Casimir bounds for a Heisenberg magnet in a field on an infinite decorated chain of five sites per cell

Site i has spin sᵢ and spin vector Sᵢ (ħ = 1). H is the sum of h over all shifts of the site numbers by multiples of 5. Enclose the ground-state energy per cell, e₀, for
  (a) h = 4S₁·S₃ + S₂·S₃ + 4S₂·S₄ + 2S₂·S₅ + 4S₂·S₈ + S₄·S₇ − 5(S₁ᶻ + S₂ᶻ + S₃ᶻ + S₄ᶻ + S₅ᶻ), with spin 1 on site 1; 1/2 on sites 2, 3, 4 and 5
  (b) h = 2S₁·S₃ + S₂·S₃ + S₂·S₄ + 2S₂·S₅ + S₂·S₈ + S₄·S₇ − 3(S₁ᶻ + S₂ᶻ + S₃ᶻ + S₄ᶻ + S₅ᶻ), with all spins 1/2

Bounds are rounded outwards (lower ones down, upper ones up). Percentages come from the rounded numbers as printed.

(a) Giving each term its own lowest eigenvalue, e₀ ≥ −28. Larger blocks can do better, and the addition of angular momenta solves some of them. Translates of a term count as the same term.

If the spins of two groups of sites add up to p ≥ q, the scalar product of their spin vectors is at least −q(p + 1). Two groups of sites whose spins add up to p and q have, at total spin S, a scalar product of at least [S(S+1) − p(p+1) − q(q+1)]/2. When a block's field μ equals one of its allowed values of S, S(S+1)/2 − μS is least there. Allowing single bonds to take shares of the field, write h as the sum of the left sides in
  2(−S₄ᶻ) ≥ −1
  3(−S₅ᶻ) ≥ −3/2
  (2/3)S₁·S₃ ≥ −(2/3)·(1/2)·2 = −2/3
  (10/3)[S₁·S₃ − (3/2)(S₁ + S₃)ᶻ] ≥ (10/3)[(15/4 − 2 − 3/4)/2 − 9/4] = −35/6
  S₇·S₄ ≥ −(1/2)·(3/2) = −3/4
  S₂·S₃ ≥ −3/4
  S₂·S₄ ≥ −3/4
  3[S₂·S₄ − (S₂ + S₄)ᶻ] ≥ 3[(2 − 2·(3/4))/2 − 1] = −9/4
  2[S₂·S₅ − (S₂ + S₅)ᶻ] ≥ 2[(2 − 2·(3/4))/2 − 1] = −3/2
  4S₂·S₈ ≥ −4·(1/2)·(3/2) = −3
The shared terms add up: −2 − 3 = −5 for S₄ᶻ; −3 − 2 = −5 for S₅ᶻ, S₂ᶻ; 2/3 + 10/3 = 4 for S₁·S₃; −(10/3)·(3/2) = −5 for S₁ᶻ, S₃ᶻ; 1 + 3 = 4 for S₂·S₄. So e₀ ≥ −18.

Allowing stars (a site with some of its neighbours), write h as the sum of the left sides in
  2(−S₅ᶻ) ≥ −1
  (8/3)[S₁·S₃ − (3/2)(S₁ + S₃)ᶻ] ≥ (8/3)[(15/4 − 2 − 3/4)/2 − 9/4] = −14/3
  (4/3)S₂·S₈ ≥ −(4/3)·(1/2)·(3/2) = −1
  (2/3)[S₇·(S₄ + S₉) − (3/2)(S₄ + S₇ + S₉)ᶻ] ≥ (2/3)[(15/4 − 3/4 − 2)/2 − 9/4] = −7/6
  2[S₂·(S₄ + S₅) − (3/2)(S₂ + S₄ + S₅)ᶻ] ≥ 2[(15/4 − 3/4 − 2)/2 − 9/4] = −7/2
  S₂·(S₄ + S₈) ≥ −(1/2)·2 = −1
  (1/3)S₇·(S₄ + S₈ + S₉ + S₁₃) ≥ −(1/3)·(1/2)·3 = −1/2
  (1/6)S₈·(S₂ + S₆) ≥ −(1/6)·(1/2)·(5/2) = −5/24
  (1/2)[S₈·(S₂ + S₆) − 2(S₂ + S₆ + S₈)ᶻ] ≥ (1/2)[(6 − 3/4 − 15/4)/2 − 4] = −13/8
  (2/3)S₈·(S₂ + S₆ + S₇) ≥ −(2/3)·(1/2)·3 = −1
Here −2 − 2·(3/2) = −5 for S₅ᶻ; 8/3 + 1/6 + 1/2 + 2/3 = 4 for S₁·S₃; −(8/3)·(3/2) − (1/2)·2 = −5 for S₁ᶻ, S₃ᶻ; 4/3 + 1 + 1/3 + 1/6 + 1/2 + 2/3 = 4 for S₂·S₈; 2/3 + 1/3 = 1 for S₄·S₇; 2/3 + 2 + 1 + 1/3 = 4 for S₂·S₄; −(2/3)·(3/2) − 2·(3/2) − (1/2)·2 = −5 for S₂ᶻ; −(2/3)·3 − 2·(3/2) = −5 for S₄ᶻ; 1/3 + 2/3 = 1 for S₂·S₃. So e₀ ≥ −47/3 ≥ −15.6667. Allowing bipartite blocks (two groups with every bond between them) gains nothing.

For an upper bound, take the state, repeated every five sites, with
  S₂ + S₆ (spin 3/2) and S₈ coupled to spin 1 up, with scalar product −5/4 and ⟨S₂ᶻ⟩ = 5/12, ⟨S₆ᶻ⟩ = 5/6, ⟨S₈ᶻ⟩ = −1/4
  S₄ᶻ = S₅ᶻ = 1/2
In a group of sites at its largest spin p, Sᵢ acts as sᵢ/p times the group's spin, and an inner bond gives sᵢsⱼ. The moments follow from a rule: if spins p and q are coupled to total spin S with Sᶻ = S, the first has the mean z component [S(S+1) + p(p+1) − q(q+1)]/(2S + 2). A bond between separate factors of the state gives ⟨Sᵢᶻ⟩⟨Sⱼᶻ⟩. This gives ⟨h⟩ = 4·(−5/6) + (5/12)·(−1/4) + 4·(5/12)·(1/2) + 2·(5/12)·(1/2) + 4·(−5/12) + (1/2)·(5/12) − 5·2 = −655/48 ≤ −13.6458.

Hence −15.6667 ≤ e₀ ≤ −13.6458, a gap of 15% of the trial energy's depth below the spectrum's mean (at 0).

(b) Term by term, e₀ ≥ −27/2.

Allowing single bonds to take shares of the field, write h as the sum of the left sides in
  −S₁ᶻ ≥ −1/2
  3(−S₄ᶻ) ≥ −3/2
  −S₅ᶻ ≥ −1/2
  2[S₁·S₃ − (S₁ + S₃)ᶻ] ≥ −3/2
  S₇·S₄ ≥ −3/4
  S₂·S₃ ≥ −3/4
  S₂·S₄ ≥ −3/4
  2[S₂·S₅ − (S₂ + S₅)ᶻ] ≥ −3/2
  S₂·S₈ − (S₂ + S₈)ᶻ ≥ (2 − 2·(3/4))/2 − 1 = −3/4
Here −1 − 2 = −3 for S₁ᶻ, S₅ᶻ; −2 − 1 = −3 for S₃ᶻ, S₂ᶻ. So e₀ ≥ −17/2 = −8.5.

Allowing stars, write h as the sum of the left sides in
  −S₁ᶻ ≥ −1/2
  2[S₁·S₃ − (S₁ + S₃)ᶻ] ≥ −3/2
  (1/3)[S₇·(S₄ + S₁₀) − (3/2)(S₄ + S₇ + S₁₀)ᶻ] ≥ (1/3)[(15/4 − 3/4 − 2)/2 − 9/4] = −7/12
  (1/3)[S₂·(S₃ + S₅) − (3/2)(S₂ + S₃ + S₅)ᶻ] ≥ −7/12
  (1/2)S₂·(S₃ + S₈) ≥ −(1/2)·(1/2)·2 = −1/2
  (1/3)[S₂·(S₄ + S₅) − (3/2)(S₂ + S₄ + S₅)ᶻ] ≥ −7/12
  (1/3)[S₂·(S₅ + S₈) − (3/2)(S₂ + S₅ + S₈)ᶻ] ≥ −7/12
  (1/2)[S₇·(S₄ + S₉ + S₁₀) − 2(S₄ + S₇ + S₉ + S₁₀)ᶻ] ≥ −13/8
  (1/6)S₇·(S₄ + S₈ + S₉ + S₁₀ + S₁₃) ≥ −(1/6)·(1/2)·(7/2) = −7/24
Here −1 − 2 = −3 for S₁ᶻ; −2 − (1/3)·(3/2) − (1/3)·(3/2) = −3 for S₃ᶻ; 1/3 + 1/2 + 1/6 = 1 for S₄·S₇, S₂·S₃, S₂·S₄; 1/3 + 1/3 + 1/3 + 1/3 + 1/2 + 1/6 = 2 for S₂·S₅; −(1/3)·(3/2) − (1/3)·(3/2) − (1/3)·(3/2) − (1/3)·(3/2) − (1/2)·2 = −3 for S₂ᶻ, S₅ᶻ; −(1/3)·(3/2) − (1/3)·(3/2) − (1/2)·4 = −3 for S₄ᶻ; 1/2 + 1/3 + 1/6 = 1 for S₂·S₈. So e₀ ≥ −27/4 = −6.75. Allowing bipartite blocks gains nothing.

For an upper bound, take the state, repeated every five sites, with
  S₄ + S₁₀ + S₁₃ (spin 3/2) and S₇ coupled to spin 1 up, with scalar product −5/4 and ⟨S₄ᶻ⟩ = ⟨S₁₀ᶻ⟩ = ⟨S₁₃ᶻ⟩ = 5/12, ⟨S₇ᶻ⟩ = −1/4
  S₁ᶻ = 1/2
This gives ⟨h⟩ = 2·(1/2)·(5/12) + (−1/4)·(5/12) + (−1/4)·(5/12) + 2·(−5/12) − 5/12 − 5/12 − 3·(3/2) = −143/24 ≤ −5.9583.

Hence −6.75 ≤ e₀ ≤ −5.9583, a gap of 13% of the trial energy's depth below the spectrum's mean (at 0).